Casimir bounds for Ni₄Cu₂ as a doubly bridged pair of triangles

Sites 1, 2, 3, 6 are Ni²⁺ (s = 1); sites 4, 5 are Cu²⁺ (s = 1/2). H = Σ J Sᵢ·Sⱼ over 8 bonds (model values, cm⁻¹):
J = 30 on 4–5
J = 20 on 2–5, 3–4, 4–6, 5–6
J = 4 on 1–2, 1–3, 2–3
Bound E₀, the lowest of its 324 energies, by splitting H into solvable pieces.

Bounds are rounded outwards (lower ones down, upper ones up). Gaps, the slack and its shares come from the printed numbers.

If H is a sum of pieces, E₀ is at least the sum of their lowest eigenvalues. S(A) sums the spins on the sites A, so S(A)² = Σ s(s+1) + 2Σ Sᵢ·Sⱼ. Two such spins of sizes a and b, coupled to c (written a ⊗ b → c), have S(A)·S(B) = [c(c+1) − a(a+1) − b(b+1)]/2. Images are under (2 3)(4 5).

Minimizing each bond, E₀ ≥ −3×4×1×(1 + 1) − 4×20×(1/2)×(1 + 1) − 30×(1/2)×(1/2 + 1) = −126.5. That would need S₂·S(1,3,5) = −2×2 − 1 = −5, below its minimum −3.5.

A star is a site with some of its neighbours. A linear program shares the couplings among stars:
  15 S₄·S(3,5,6) ≥ −15×(1/2)×(5/2 + 1) = −26.25; likewise S₅·S(2,4,6)
  2 S₁·S(2,3) ≥ −2×1×(2 + 1) = −6
  2 S₂·S(1,3) ≥ −2×1×(2 + 1) = −6; likewise S₃·S(1,2)
  5 S₄·S(3,6) ≥ −5×(1/2)×(2 + 1) = −7.5; likewise S₅·S(2,6)
Pairs in several pieces get their full J: 2×2 = 4 on 1–2, 2–3; 15 + 5 = 20 on 2–5, 4–6; 2×15 = 30 on 4–5 (and pairs equivalent by symmetry). So E₀ ≥ −2×26.25 − 6 − 2×6 − 2×7.5 = −85.5. No weights do better: ⟨Sᵢ·Sⱼ⟩ = −1.5 on 1–2, 1–3, 2–3; −0.5 on 2–5, 3–4; −0.25 on 4–5; −1 on 4–6, 5–6 obeys all such inequalities at this energy. But it makes S(1,2,3)² = 6 + 2×(−3×1.5) = −3, below its minimum 0.

Adding triangles:
  15 S₄·S(3,5,6) ≥ −15×(1/2)×(5/2 + 1) = −26.25; likewise S₅·S(2,4,6)
  2 S(1,2,3)² ≥ 0
  5 S₄·S(3,6) ≥ −5×(1/2)×(2 + 1) = −7.5; likewise S₅·S(2,6)
Pairs in several pieces get their full J: 15 + 5 = 20 on 2–5, 4–6; 2×15 = 30 on 4–5 (and pairs equivalent by symmetry). Subtract the squares' s(s+1) terms, 6×2 = 12. So E₀ ≥ −2×26.25 − 2×7.5 − 12 = −79.5. Bicliques such as S(2,4)·S(3,5) gain nothing.

S(A)², S(B)² and S(A)·S(B) commute, so mixed pieces are solvable too, bonded or not:
  2 S₂·S(1,3,5) + 0.7 S(1,3,5)² is least at 1 ⊗ 3/2 → 1/2: 2×(−2.5) + 0.7×3.75 = −2.375 [2 images]
  15 S₄·S(3,5,6) + 1.5 S(3,5,6)² is least at 1/2 ⊗ 5/2 → 2: 15×(−1.75) + 1.5×8.75 = −13.125 [2 images]
  −3 S₂·S(4,6) + S(4,6)² is least at 1 ⊗ 3/2 → 5/2: −3×1.5 + 3.75 = −0.75 [2 images]
  −1.4 S₄·S(1,2) + 0.3 S(1,2)² is least at 1/2 ⊗ 1 → 3/2: −1.4×0.5 + 0.3×2 = −0.1 [2 images]
  3 S₂·S₅ ≥ −3×(1/2)×(1 + 1) = −3; likewise S₃·S₄
Pairs in several pieces get their full J: 2 + 1.4 + 0.6 = 4 on 1–2; 1.4 − 1.4 = 0 on 1–4; 2×2 = 4 on 2–3; 3 + 1.4 − 1.4 − 3 = 0 on 2–4; 15 + 3 + 2 = 20 on 2–5, 4–6; 3 − 3 = 0 on 2–6; 2×15 = 30 on 4–5 (and pairs equivalent by symmetry). Subtract the squares' s(s+1) terms, 12×2 + 6.4×0.75 = 28.8. So E₀ ≥ −2×2.375 − 2×13.125 − 2×0.75 − 2×0.1 − 2×3 − 28.8 = −67.5.

Any state's mean energy bounds E₀ from above. A collinear state with 2, 3, 6 down frustrates 2–3, 4–5 and gives −4×10 − 2×4 + 4 + 7.5 = −36.5. In a coupled state Sᵢ acts as gᵢS(A) (projection theorem), with g = 1 at first. Joining A to B adds the energy K times the product S(A)·S(B), where K = Σ J gᵢgⱼ over the bonds between them:
  Align S(1,4) to 3/2: g = 1/3 for s = 1/2 and 2/3 for s = 1.
  S(1,4) with S₃, 3/2 ⊗ 1 → 1/2: product (0.75 − 3.75 − 2)/2 = −2.5, K = 4×(2/3) + 20×(1/3) = 28/3, energy −70/3; g scales by (3.75 − 2.5)/0.75 = 5/3 and −2/3.
  S(1,3,4) with S₆, 1/2 ⊗ 1 → 1/2: product (0.75 − 0.75 − 2)/2 = −1, K = 20×(5/9) = 100/9, energy −100/9; g scales by (0.75 − 1)/0.75 = −1/3 and 4/3.
  S(1,3,4,6) with S₂, 1/2 ⊗ 1 → 3/2: product (3.75 − 0.75 − 2)/2 = 0.5, K = 4×(−10/27) + 4×(2/9) = −16/27, energy −8/27; g scales by (0.75 + 0.5)/3.75 = 1/3 and 2/3.
  S(1,2,3,4,6) with S₅, 3/2 ⊗ 1/2 → 1: product (2 − 3.75 − 0.75)/2 = −1.25, K = 20×(2/3) + 30×(−5/81) + 20×(4/9) = 550/27, energy −1375/54.
So E₀ ≤ −70/3 − 100/9 − 8/27 − 1375/54 = −3251/54, with S = 1.

method | certified E₀ | relative gap to −63.630
8 bonds | ≥ −126.500 | 98.8%
+ 18 stars | ≥ −85.500 | 34%
+ 2 triangles | ≥ −79.500 | 25%
+ 1 biclique | ≥ −79.500 | 25%
10 pieces as above | ≥ −67.500 | 6.1%
best mixed pieces found (<0.1 s) | ≥ −67.234 | 5.7%
SDP, ⟨O†O⟩ ≥ 0 for O linear in the spins (9 moments, <0.1 s) | ≥ −96.806 | 52%
SDP, O quadratic (60 moments, <0.1 s) | ≥ −65.295 | 2.6%
collinear | ≤ −36.500 | 43%
coupled | ≤ −60.203 | 5.4%
diagonalization (blocks ≤ 21, <0.1 s) | −63.631 to −63.630 | 0

Uncertified ⟨Sᵢ·Sⱼ⟩, averaged over images, in the ground state (coupled state in brackets): −1.275 (−0.926) on 1–2, 0.448 (0.111) on 2–3, −0.843 (−0.833) on 2–5, −0.008 (0.077) on 4–5, −0.531 (−0.556) on 4–6. The last split's slack, −63.63 + 67.5 = 3.87, divides among its pieces by how far their means in that state (from unrounded correlations) exceed their minima:
piece | mean | minimum | share with images
2 S₂·S(1,3,5) + 0.7 S(1,3,5)² | −1.416 | −2.375 | 50%
3 S₂·S₅ | −2.53 | −3 | 24%
−3 S₂·S(4,6) + S(4,6)² | −0.57 | −0.75 | 9%
15 S₄·S(3,5,6) + 1.5 S(3,5,6)² | −12.956 | −13.125 | 9%
−1.4 S₄·S(1,2) + 0.3 S(1,2)² | 0.05 | −0.1 | 8%

Diagonalization finds S = 1 for the ground state. It puts other total spins, led by 0, above −62.428, so at least 1.202 cm⁻¹ higher.